Rabi model with a Kerr term: which of two sectors lies lower

A doublet (σz = ±1, σ₊ = σ₋† = |↑⟩⟨↓|) couples to an untruncated oscillator a. In units of a's quantum,
H = a†a + 0.1σz + 0.02a†²a² + (a + a†)(σ₊ + σ₋).
E₁ is the lowest energy among the states that H connects to |0,↓⟩ (no quanta), and E₂ the same for |0,↑⟩. Enclose E₂ − E₁.

Bounds are rounded outwards (lower ones down, upper ones up), and pivots are rounded down. Gaps come from the printed numbers.

First sector. aσ₊ annihilates |0,↓⟩, and a†σ₊ and a†σ₋ alternately generate |0,↓⟩, |1,↑⟩, |2,↓⟩, |3,↑⟩, |4,↓⟩, …. In this chain d(n) = ⟨n|H|n⟩ and β(n) = ⟨n−1|H|n⟩², counting sites from 0.
|2j,↓⟩: d(2j) = 2j − 0.1 + 0.02(2j)(2j−1) = 0.08j² + 1.96j − 0.1, β(2j) = 2j.
|2j+1,↑⟩: d(2j+1) = (2j+1) + 0.1 + 0.02(2j+1)(2j) = 0.08j² + 2.04j + 1.1, β(2j+1) = 2j+1.
Thus d = −0.1, 1.1, 1.94, 3.22, 4.14, 5.5, 6.5, 7.94, … and β = 0, 1, 2, 3, 4, 5, 6, 7, ….

Second sector. aσ₋ annihilates |0,↑⟩, and a†σ₋ and a†σ₊ alternately generate |0,↑⟩, |1,↓⟩, |2,↑⟩, |3,↓⟩, |4,↑⟩, ….
|2j,↑⟩: d(2j) = 2j + 0.1 + 0.02(2j)(2j−1) = 0.08j² + 1.96j + 0.1, β(2j) = 2j.
|2j+1,↓⟩: d(2j+1) = (2j+1) − 0.1 + 0.02(2j+1)(2j) = 0.08j² + 2.04j + 0.9, β(2j+1) = 2j+1.
Thus d = 0.1, 0.9, 2.14, 3.02, 4.34, 5.3, 6.7, 7.74, … and β = 0, 1, 2, 3, 4, 5, 6, 7, ….

In the first sector, ψ = (50, −45, 31, −17, 8, −3, 1) has Σψ² = 5849 and Σdψ² = −250 + 2227.5 + 1864.34 + 930.58 + 264.96 + 49.5 + 6.5 = 5093.38, and the links subtract 2(2250√1 + 1395√2 + 527√3 + 136√4 + 24√5 + 3√6) ≥ 10937.2, so ⟨H⟩ ≤ (5093.38 − 10937.2)/5849 ≤ −0.999. For any weight q > 0, a link can lower the energy by at most qψ(n)² + (β/q)ψ(n−1)², by a completed square. So H ≥ diag R, with R(n) = d(n) − q(n) − β(n+1)/q(n+1) and q(0) = 0. In the second sector, q(2j) = 2j and q(2j+1) = 2j+1 give
R(2j) = 0.08j² + 1.96j + 0.1 − 2j − 1 = 0.08j² − 0.04j − 0.9,
R(2j+1) = 0.08j² + 2.04j + 0.9 − (2j+1) − 1 = 0.08j² + 0.04j − 1.1.
Beyond site 6, R(n) ≥ R(7) = −0.26 ≥ x = −0.972, so there the pivots of H − x, eliminated inwards by p(n) = d(n) − x − β(n+1)/p(n+1), are at least q(n). From q(7) = 7, rounding down:
p(6): 7.672 − 7/7 → 6.672
p(5): 6.272 − 6/6.672 → 5.372
p(4): 5.312 − 5/5.372 → 4.381
p(3): 3.992 − 4/4.381 → 3.078
p(2): 3.112 − 3/3.078 → 2.137
p(1): 1.872 − 2/2.137 → 0.936
p(0): 1.072 − 1/0.936 → 0.003
All are positive, so E₂ ≥ −0.972 > −0.999 ≥ E₁.

Conversely, for E₂, ψ = (47, −50, 33, −19, 8, −3, 1) has Σψ² = 6233 and Σdψ² = 220.9 + 2250 + 2330.46 + 1090.22 + 277.76 + 47.7 + 6.7 = 6223.74, and the links subtract 2(2350√1 + 1650√2 + 627√3 + 152√4 + 24√5 + 3√6) ≥ 12268.9, so ⟨H⟩ ≤ (6223.74 − 12268.9)/6233 ≤ −0.969. For E₁, q(2j) = 2j and q(2j+1) = 2j+1 give
R(2j) = 0.08j² + 1.96j − 0.1 − 2j − 1 = 0.08j² − 0.04j − 1.1,
R(2j+1) = 0.08j² + 2.04j + 1.1 − (2j+1) − 1 = 0.08j² + 0.04j − 0.9.
Beyond site 6, R(n) ≥ R(7) = −0.06 ≥ x = −1.001, and from q(7) = 7:
p(6): 7.501 − 7/7 → 6.501
p(5): 6.501 − 6/6.501 → 5.578
p(4): 5.141 − 5/5.578 → 4.244
p(3): 4.221 − 4/4.244 → 3.278
p(2): 2.941 − 3/3.278 → 2.025
p(1): 2.101 − 2/2.025 → 1.113
p(0): 0.901 − 1/1.113 → 0.002
Hence 0.027 ≤ E₂ − E₁ ≤ −0.969 + 1.001 = 0.032.

With more digits, and the two gaps' sum relative to the splitting of about 0.0291:
last site kept | E₁ | E₂ | both gaps/splitting | decided | time
1 | [−1.06, −0.66] | [−1.01, −0.57] | 29 | no | 7 ms
2 | [−1.02, −0.88] | [−0.98, −0.83] | 10 | no | 7 ms
4 | [−1.0008, −0.9923] | [−0.9714, −0.9620] | 0.62 | yes | 6 ms
6 | [−0.99964, −0.99943] | [−0.97057, −0.97033] | 0.015 | yes | 9 ms
8 | [−0.9996052, −0.9996029] | [−0.9705348, −0.9705322] | 1.7e-4 | yes | 7 ms
So 0.0290681 ≤ E₂ − E₁ ≤ 0.0290730 from the last row, against 0.2 without the coupling. The last row's upper states have ⟨a†a⟩ ≈ 0.875 and ⟨σz⟩ ≈ −0.212, against ⟨a†a⟩ ≈ 0.981 and ⟨σz⟩ ≈ 0.079 (uncertified).

With the couplings scaled by λ:
λ | E₂ − E₁
0.25 | [0.175, 0.176]
0.5 | [0.121, 0.122]
0.75 | [0.0662, 0.0663]
1 | [0.0290, 0.0291]
1.25 | [0.0103, 0.0104]
1.5 | [0.00307, 0.00308]
2 | [0.000164, 0.000165]